Magnetization steps of spins 3/2 on a 10-site fragment of the honeycomb lattice

All 10 sites have spin s = 3/2. H = Σ J Sᵢ·Sⱼ over 9 bonds:
J = 1 on 1–2, 2–5, 3–4, 3–6, 5–6, 5–8, 6–9, 7–8, 9–10
Bound the lowest energy E(S) of each total spin. With M the total Sᶻ, which M are provably the ground state's in H − hM?

Bounds on E(S) are rounded outwards (lower ones down, upper ones up), and the largest ε is rounded up. Gaps, steps and percentages come from the printed numbers.

The polarized state has E(15) = 9×2.25 = 20.25. A magnon Σ uᵢS⁻ᵢ lowers this by ε if εuᵢ = Σⱼ J sⱼ(uᵢ − uⱼ). Here Σⱼ J sⱼ is 1.5 on {1,4,7,10}, 3 on {2,3,8,9} and 4.5 on {5,6}, which leads to ε(ε − 3)(ε² − (15/2)ε + 9/4)(ε² − (9/2)ε + 9/4)²(ε² − (15/2)ε + 45/4) = 0. The largest ε is the top root of ε² − (15/2)ε + 9/4, just under 7.187. With each spin split into 2s spins 1/2, magnons are bosons whose hard cores and SᶻSᶻ repulsion (J > 0) only raise the energy, so E(15 − k) ≥ 20.25 − 7.187k, and ε is the saturation field.

For S = 13, split H − 6.5M into solvable pieces, whose minima add up to a lower bound. S(A) sums the spins on the sites A, and a ⊗ b → c gives the sizes of two spins and of their sum. M′ is a piece's own M:
  S₁·S₂ − 3M′ is least at 3/2 ⊗ 3/2 → 2: −0.75 − 3×2 = −6.75; likewise S₃·S₄, S₇·S₈ and S₉·S₁₀
  S₅·S₆ − 3M′ is least at 3/2 ⊗ 3/2 → 2: −0.75 − 3×2 = −6.75
  S₅·S(2,8) − 3.5M′ is least at 3/2 ⊗ 3 → 5/2: −3.5 − 3.5×(5/2) = −12.25; likewise S₆·S(3,9)
The pieces' fields total 3 on 1, 4, 7, 10; 3.5 + 3 = 6.5 on 2, 3, 5, 6, 8, 9. The field missing on single spins costs at most 4×3.5×(3/2) = 21. The sum is −4×6.75 − 6.75 − 2×12.25 − 21 = −79.25, so at M = S, E(S) ≥ −79.25 + 6.5S.

A moment bound minimizes ⟨H⟩ requiring only ⟨O†O⟩ ≥ 0 for spin polynomials O of a given degree (at degree 3, scalars and vectors on connected sites), and that S² acts as S(S+1) in the moments used. From degree 2 it also uses two facts about a sector's lowest state: ⟨[H, Sᵢ·Sⱼ×Sₖ]⟩ = 0, and ⟨[O, [H, O]]⟩ ≥ 0 for O = Σ c Sᵢ·Sⱼ. At S = 13 the sizes are 12 (<0.1 s), 197 (0.2 s) and 344 (0.3 s) moments. Certified bounds on E(S), with the pieces retuned for each S:
S | multiplets | magnons ≥ | pieces ≥ | degree 1 ≥ | degree 2 ≥ | degree 3 ≥ | trial ≤
14 | 9 | 13.063 | 12.750 | −0.770 | 12.989 | 13.062 | 13.064
13 | 45 | 5.876 | 5.250 | −5.742 | 6.683 | 6.834 | 6.847
12 | 165 | −1.311 | −1.000 | −10.206 | 1.246 | 1.479 | 1.513
11 | 485 | −8.498 | −6.750 | −14.216 | −3.440 | −3.148 | −3.076
10 | 1197 | −15.685 | −11.750 | −17.808 | −7.519 | −7.195 | −7.081
9 | 2553 | −22.872 | −16.750 | −21.007 | −11.115 | −10.774 | −10.624
8 | 4785 | −30.059 | −19.028 | −23.828 | −14.293 | −13.948 | −13.774
7 | 7965 | −37.246 | −21.250 | −26.278 | −17.085 | −16.748 | −16.565
6 | 11,845 | −44.433 | −23.473 | −28.361 | −19.504 | −19.189 | −19.000
5 | 15,753 | −51.620 | −25.500 | −30.076 | −21.553 | −21.269 | −21.084
4 | 18,657 | −58.807 | −26.350 | −31.426 | −23.214 | −22.971 | −22.799
3 | 19,425 | −65.994 | −26.750 | −32.429 | −24.442 | −24.248 | −24.125
2 | 17,225 | −73.181 | −27.084 | −33.120 | −25.186 | −25.044 | −24.964
1 | 11,925 | −80.368 | −27.417 | −33.547 | −25.560 | −25.462 | −25.415
0 | 4269 | −87.555 | −27.750 | −33.751 | −25.706 | −25.633 | −25.616

Relative to the spectrum's width, about 20.25 + 25.616 = 45.866, the worst gaps to the trial energies are 135% for magnons (at S = 0), 13% for pieces (at S = 9), 30% for degree 1 (at S = 14), 1.1% for degree 2 (at S = 7) and 0.41% for degree 3 (at S = 6).

M = S is lowest wherever its trial energy − hS is below the lower bound − hS′ of every other spin S′. That proves these steps below saturation:
  M = 0 between h = 0 and −25.462 + 25.616 = 0.154
  M = 1 between h = −25.415 + 25.633 = 0.218 and −25.044 + 25.415 = 0.371
  M = 2 between h = −24.964 + 25.462 = 0.498 and −24.248 + 24.964 = 0.716
  M = 3 between h = −24.125 + 25.044 = 0.919 and −22.971 + 24.125 = 1.154
  M = 4 between h = −22.799 + 24.248 = 1.449 and −21.269 + 22.799 = 1.53
  M = 5 between h = −21.084 + 22.971 = 1.887 and −19.189 + 21.084 = 1.895
  M = 8 between h = −13.774 + 16.748 = 2.974 and −10.774 + 13.774 = 3
  M = 9 between h = −10.624 + 13.948 = 3.324 and −7.195 + 10.624 = 3.429
  M = 10 between h = −7.081 + 10.774 = 3.693 and −3.148 + 7.081 = 3.933
  M = 11 between h = −3.076 + 7.195 = 4.119 and 1.479 + 3.076 = 4.555
  M = 12 between h = 1.513 + 3.148 = 4.661 and 6.834 − 1.513 = 5.321
  M = 13 between h = 6.847 − 1.479 = 5.368 and 13.063 − 6.847 = 6.216
  M = 14 between h = 13.064 − 6.834 = 6.23 and 20.25 − 13.064 = 7.186
The widest of these, at 14/15 of the full M, spans 13% of the saturation field. The table leaves M = 6 and 7 undecided. The graph is bipartite, so Lieb–Mattis gives S = 0 at h = 0 without any numerics.